Magnetization steps of spins 3/2 on a ring of 4 with a dangling site on each vertex

All 8 sites have spin s = 3/2. H = Σ J Sᵢ·Sⱼ over 8 bonds:
J = 2 on 1–2, 1–4, 2–3, 3–4
J = 1 on 1–5, 2–6, 3–7, 4–8
Bound the lowest energy E(S) of each total spin. With M the total Sᶻ, which M are provably the ground state's in H − hM?

Bounds on E(S) are rounded outwards (lower ones down, upper ones up), and the largest ε is rounded up. Gaps, steps and percentages come from the printed numbers.

The polarized state has E(12) = 4×4.5 + 4×2.25 = 27. A magnon Σ uᵢS⁻ᵢ lowers this by ε if εuᵢ = Σⱼ J sⱼ(uᵢ − uⱼ). Here Σⱼ J sⱼ is 7.5 on {1,2,3,4} and 1.5 on {5,6,7,8}, which leads to ε(ε − 3)(ε² − 9ε + 9)²(ε² − 15ε + 18) = 0. The largest ε is the top root of ε² − 15ε + 18, just under 13.6847. With each spin split into 2s spins 1/2, magnons are bosons whose hard cores and SᶻSᶻ repulsion (J > 0) only raise the energy, so E(12 − k) ≥ 27 − 13.6847k, and ε is the saturation field.

For S = 10, split H − 11M into solvable pieces, whose minima add up to a lower bound. S(A) sums the spins on the sites A, and a ⊗ b → c gives the sizes of two spins and of their sum. M′ is a piece's own M:
  S₁·S₅ − 3M′ is least at 3/2 ⊗ 3/2 → 2: −0.75 − 3×2 = −6.75; likewise S₂·S₆, S₃·S₇ and S₄·S₈
  2 S(1,3)·S(2,4) − 8M′ is least at 3 ⊗ 3 → 3: 2×(−6) − 8×3 = −36
The pieces' fields total 8 + 3 = 11 on 1, 2, 3, 4; 3 on 5, 6, 7, 8. The field missing on single spins costs at most 4×8×(3/2) = 48. The sum is −4×6.75 − 36 − 48 = −111, so at M = S, E(S) ≥ −111 + 11S.

A moment bound minimizes ⟨H⟩ requiring only ⟨O†O⟩ ≥ 0 for spin polynomials O of a given degree (at degree 3, scalars and vectors on connected sites), and that S² acts as S(S+1) in the moments used. From degree 2 it also uses two facts about a sector's lowest state: ⟨[H, Sᵢ·Sⱼ×Sₖ]⟩ = 0, and ⟨[O, [H, O]]⟩ ≥ 0 for O = Σ c Sᵢ·Sⱼ. At S = 10 the sizes are 7 (<0.1 s), 78 (<0.1 s) and 181 (0.2 s) moments. Certified bounds on E(S), with the pieces retuned for each S:
S | multiplets | magnons ≥ | pieces ≥ | degree 1 ≥ | degree 2 ≥ | degree 3 ≥ | trial ≤
11 | 7 | 13.315 | 12.000 | −9.995 | 13.287 | 13.315 | 13.316
10 | 28 | −0.370 | −1.000 | −18.933 | 1.543 | 1.598 | 1.602
9 | 84 | −14.055 | −12.000 | −26.060 | −8.247 | −8.163 | −8.156
8 | 202 | −27.739 | −21.000 | −31.523 | −16.114 | −15.994 | −15.978
7 | 406 | −41.424 | −27.000 | −35.568 | −22.110 | −21.942 | −21.903
6 | 700 | −55.109 | −31.000 | −38.517 | −26.324 | −26.064 | −25.988
5 | 1044 | −68.793 | −33.000 | −40.675 | −28.581 | −28.399 | −28.324
4 | 1351 | −82.478 | −33.000 | −42.263 | −30.067 | −29.925 | −29.871
3 | 1505 | −96.163 | −33.000 | −43.419 | −31.084 | −30.974 | −30.937
2 | 1400 | −109.847 | −33.000 | −44.231 | −31.767 | −31.686 | −31.663
1 | 1000 | −123.532 | −33.000 | −44.748 | −32.188 | −32.130 | −32.118
0 | 364 | −137.217 | −33.000 | −45.001 | −32.380 | −32.342 | −32.338

Relative to the spectrum's width, about 27 + 32.338 = 59.338, the worst gaps to the trial energies are 177% for magnons (at S = 0), 8.6% for pieces (at S = 7), 39% for degree 1 (at S = 11), 0.57% for degree 2 (at S = 6) and 0.13% for degree 3 (at S = 6).

M = S is lowest wherever its trial energy − hS is below the lower bound − hS′ of every other spin S′. That proves these steps below saturation:
  M = 0 between h = 0 and −32.13 + 32.338 = 0.208
  M = 1 between h = −32.118 + 32.342 = 0.224 and −31.686 + 32.118 = 0.432
  M = 2 between h = −31.663 + 32.13 = 0.467 and −30.974 + 31.663 = 0.689
  M = 3 between h = −30.937 + 31.686 = 0.749 and −29.925 + 30.937 = 1.012
  M = 4 between h = −29.871 + 30.974 = 1.103 and −28.399 + 29.871 = 1.472
  M = 5 between h = −28.324 + 29.925 = 1.601 and −26.064 + 28.324 = 2.26
  M = 6 between h = −25.988 + 28.399 = 2.411 and −21.942 + 25.988 = 4.046
  M = 7 between h = −21.903 + 26.064 = 4.161 and −15.994 + 21.903 = 5.909
  M = 8 between h = −15.978 + 21.942 = 5.964 and −8.163 + 15.978 = 7.815
  M = 9 between h = −8.156 + 15.994 = 7.838 and 1.598 + 8.156 = 9.754
  M = 10 between h = 1.602 + 8.163 = 9.765 and 13.315 − 1.602 = 11.713
  M = 11 between h = 13.316 − 1.598 = 11.718 and 27 − 13.316 = 13.684
The widest of these, at 11/12 of the full M, spans 14% of the saturation field. The graph is bipartite, so Lieb–Mattis gives S = 0 at h = 0 without any numerics.